The muonic molecule pdμ with rounded masses: bounding the angular correlation from both sides by a moment bootstrap

Particles 1, 2 and 3 move with masses 9, 18 and 1 and charges 1, 1 and −1, and their centre of mass is at rest. The distances of 1 and 2 from 3 are a and b, and from each other u. Throughout, ∇² stands for Σ∇ᵢ²/mᵢ and ∇f·∇g for Σ∇ᵢf·∇ᵢg/mᵢ, summed over the moving particles. E is the ground-state energy. In units with ħ = 1, in which the Coulomb energy of unit charges at unit distance is 1,
  H = −∇²/2 + V, with V = −1/a − 1/b + 1/u.
Take it as known from a trial state that E ≤ −0.51341. The trial state's other means are not bounds, however. The task is to bound the angular correlation in the exact state, without a basis set.

The configurations are |a − b| ≤ u ≤ a + b. The cosines of the triangle's angles at 1, 2 and 3 are c₁ = (a² + u² − b²)/(2au), c₂ = (b² + u² − a²)/(2bu) and c = (a² + b² − u²)/(2ab). The lowest state is unique and has no nodes, so it is a function of a, b and u. With Δ = ∇²,
  |∇a|² = 10/9, |∇b|² = 19/18, |∇u|² = 1/6, ∇a·∇b = c, ∇a·∇u = c₁/9, ∇b·∇u = c₂/18, Δa = 20/(9a), Δb = 19/(9b), Δu = 1/(3u).
The quantity to bound is the mean of O = c. In the trial state, which comes from a large variational calculation, this mean is about 0.166 (computed).

Let ψ be the lowest state, ⟨X⟩ the mean of X with weight |ψ|², and g = ∇ ln ψ. For any function f, ⟨f(H − E)⟩ = 0, which after integrating by parts reads
  ⟨f|g|²/2 + f(V − E) − Δf/4⟩ = 0.
For any vector field Y, integrating by parts gives
  ⟨Y·g + div Y/2⟩ = 0,
where div(h∇v) = ∇h·∇v + hΔv. Here Y and ∇f must stay bounded near the charges, have no jumps, and grow at most like a power, so that no boundary term is left. The bootstrap keeps a few of these identities, forgets that they come from a wave function, and allows any probability distribution of the configuration and of g that satisfies them. The bound is the most extreme mean of any allowed distribution. An identity that this distribution already satisfies can't improve it alone. One that it violates may not either, if other distributions tie with it. To prove a bound, add the identities with multipliers, so that f and Y become sums, and κ multiplies the virial theorem, ⟨|g|²/2 − V′/2⟩ = 0, where V′ is the derivative of V with respect to a dilation, which multiplies each term by its degree in length. Completing the square in g gives
  ⟨f(V − E) − κV′/2 − Δf/4 + div Y/2 − |Y|²/(2(f + κ))⟩ ≤ 0, provided that f ≥ 0 and f + κ ≥ 0.
As f ≥ 0, this stays true with E raised to −0.51341. Call the function in these brackets U. Then if O + U ≥ C everywhere, ⟨O⟩ ≥ C, and if O − U ≤ C everywhere, ⟨O⟩ ≤ C. “Proved” means that this was verified rigorously for all configurations by Bernstein subdivision. Proved bounds are rounded outwards. Limits are for ε → 0⁺, and a vanishing probability can still add to a mean that is large there. The distributions are rounded, so they meet even the kept identities only to within about 3% of their terms.

Each round scans a list of 26 simple identities for single additions, taking each f with its matching Y. It also looks for groups, by adding all the identities up to some degree and, if they gain, dropping the least useful in turn. It sets aside additions that gain too little, are numerically doubtful, or would bring more than 8 new identities or 18 in all. Of the rest it keeps the one with the largest estimate of ln(old gap/new gap)/(n + 1), even if another has a better bound. Here n is the number of identities added, and the gap is to the trial state's mean of O. Any other additions shown are picked afterwards, and only if their bounds are worse and don't nearly tie.

First the lower bound. Start with (1), (2) and (3):
  (1) f = 1: ⟨|g|²⟩/2 − ⟨1/a⟩ − ⟨1/b⟩ + ⟨1/u⟩ − E = 0.
  (2) Y = ∇a: ⟨∇a·g⟩ + 10⟨1/a⟩/9 = 0.
  (3) Y = ∇b: ⟨∇b·g⟩ + 19⟨1/b⟩/18 = 0.
With f = 1.16 and Y = 1.05∇a + 1.1∇b, ⟨O⟩ ≥ −0.49 is proved.

Round 1. Some of the candidate identities:
  (4) f = u: ⟨u|g|²⟩/2 − ⟨1/u⟩/12 + 1 − ⟨u/a⟩ − ⟨u/b⟩ − E⟨u⟩ = 0.
  (5) Y = u∇b: ⟨u∇b·g⟩ + 19⟨u/b⟩/18 + ⟨c₂⟩/36 = 0.
  (6) Y = b∇a: ⟨b∇a·g⟩ + 10⟨b/a⟩/9 + ⟨c⟩/2 = 0.
  (7) Y = b∇b: ⟨b∇b·g⟩ + 19/12 = 0.
  (8) f = a: ⟨a|g|²⟩/2 − 5⟨1/a⟩/9 − 1 − ⟨a/b⟩ + ⟨a/u⟩ − E⟨a⟩ = 0.
  (9) Y = a∇b: ⟨a∇b·g⟩ + 19⟨a/b⟩/18 + ⟨c⟩/2 = 0.
  (10) f = b²: ⟨b²|g|²⟩/2 − 19/12 − ⟨b²/a⟩ + ⟨b²/u⟩ − ⟨b⟩ − E⟨b²⟩ = 0.
  (11) Y = b²∇a: ⟨b²∇a·g⟩ + 10⟨b²/a⟩/9 + ⟨bc⟩ = 0.
  (12) Y = b²∇b: ⟨b²∇b·g⟩ + 19⟨b⟩/9 = 0.
  (13) f = ab: ⟨ab|g|²⟩/2 − 19⟨a/b⟩/36 − 5⟨b/a⟩/9 − ⟨a⟩ + ⟨ab/u⟩ − ⟨b⟩ − ⟨c⟩/2 − E⟨ab⟩ = 0.
  (14) Y = ab∇a: ⟨ab∇a·g⟩ + 5⟨b⟩/3 + ⟨ac⟩/2 = 0.
  (15) Y = ab∇b: ⟨ab∇b·g⟩ + 19⟨a⟩/12 + ⟨bc⟩/2 = 0.
  (16) The virial theorem, from ⟨[H, G]⟩ = 0 for the generator G of dilations: ⟨|g|²⟩/2 − ⟨1/a⟩/2 − ⟨1/b⟩/2 + ⟨1/u⟩/2 = 0.
  (17) Y = ∇u: ⟨∇u·g⟩ + ⟨1/u⟩/6 = 0.
Adding identities to those kept so far would give (computed):
  (4), (5), (6), (7), (8) and (9): ⟨O⟩ ≥ −0.14
  (10), (11) and (12): no gain (meaning under about 1% of what is left to gain)
  (13), (14) and (15): no gain
  (16): no gain
  (17): ⟨O⟩ ≥ −0.45
Keep (4), (5), (6), (7), (8) and (9). Leaving one of them out would give, for example (computed):
  (4), (5), (6), (8) and (9) alone: ⟨O⟩ ≥ −0.46
  (4), (5), (6), (7) and (8) alone: ⟨O⟩ ≥ −0.28
With f = 0.97 + 0.1a + 0.2555u and Y = (1.1 + 0.23b)∇a + (1.1 + 0.07a − 0.25b + 0.267u)∇b, ⟨O⟩ ≥ −0.16 is proved.
One more round was tried, but did not end in a better proved bound.

Now the upper bound. Start with (1), (2) and (3).
These alone give nothing beyond the range of O itself (computed).

Round 1. Some of the candidate identities:
  (18) Y = u∇a: ⟨u∇a·g⟩ + 10⟨u/a⟩/9 + ⟨c₁⟩/18 = 0.
  (19) Y = a∇a: ⟨a∇a·g⟩ + 5/3 = 0.
  (20) f = b: ⟨b|g|²⟩/2 − 19⟨1/b⟩/36 − 1 − ⟨b/a⟩ + ⟨b/u⟩ − E⟨b⟩ = 0.
Adding identities to those kept so far would give (computed):
  (4), (5) and (18): no gain
  (17): no gain
  (8), (9) and (19): no gain
  (4), (5), (6), (7), (8), (9), (18) and (19): ⟨O⟩ ≤ 0.69
  (6), (7) and (20): no gain
Keep (4), (5), (6), (7), (8), (9), (18) and (19). Leaving one of them out would give, for example (computed):
  (4), (5), (6), (7), (8), (9) and (18) alone: ⟨O⟩ ≤ 0.96
  (4), (5), (6), (7), (8), (18) and (19) alone: no gain
With f = 0.11 + 1.25u and Y = (0.1 − 0.6a + 0.6b + 0.6u)∇a + (0.24 + 0.6a − 0.6b + 0.6u)∇b, ⟨O⟩ ≤ 0.71 is proved.

Round 2. Some of the candidate identities:
  (21) f = au: ⟨au|g|²⟩/2 − ⟨a/u⟩/12 − 5⟨u/a⟩/9 + ⟨a⟩ − ⟨au/b⟩ − ⟨u⟩ − ⟨c₁⟩/18 − E⟨au⟩ = 0.
  (22) Y = au∇b: ⟨au∇b·g⟩ + 19⟨au/b⟩/18 + ⟨ac₂⟩/36 + ⟨uc⟩/2 = 0.
  (23) Y = u∇u: ⟨u∇u·g⟩ + 1/4 = 0.
Adding identities to those kept so far would give (computed):
  (10), (11), (21), (22) and (23): ⟨O⟩ ≤ 0.45
  (23): ⟨O⟩ ≤ 0.60
  (16): no gain
  (10), (11) and (12): ⟨O⟩ ≤ 0.62
  (17): ⟨O⟩ ≤ 0.61
Keep (10), (11), (21), (22) and (23). Leaving one of them out would give, for example (computed):
  (10), (11), (21) and (22) alone: ⟨O⟩ ≤ 0.55
With f = 0.06 − 0.03a + 0.665u + 0.143au + 0.15b² and Y = (0.04 − 0.4a + 0.45b + 0.34u + 0.14b²)∇a + (0.06 + 0.5a − 0.07b + 0.12u + 0.14au)∇b + 0.7u∇u, ⟨O⟩ ≤ 0.47 is proved.
One more round was tried, but did not end in a better proved bound.

Together, −0.16 ≤ ⟨O⟩ ≤ 0.47.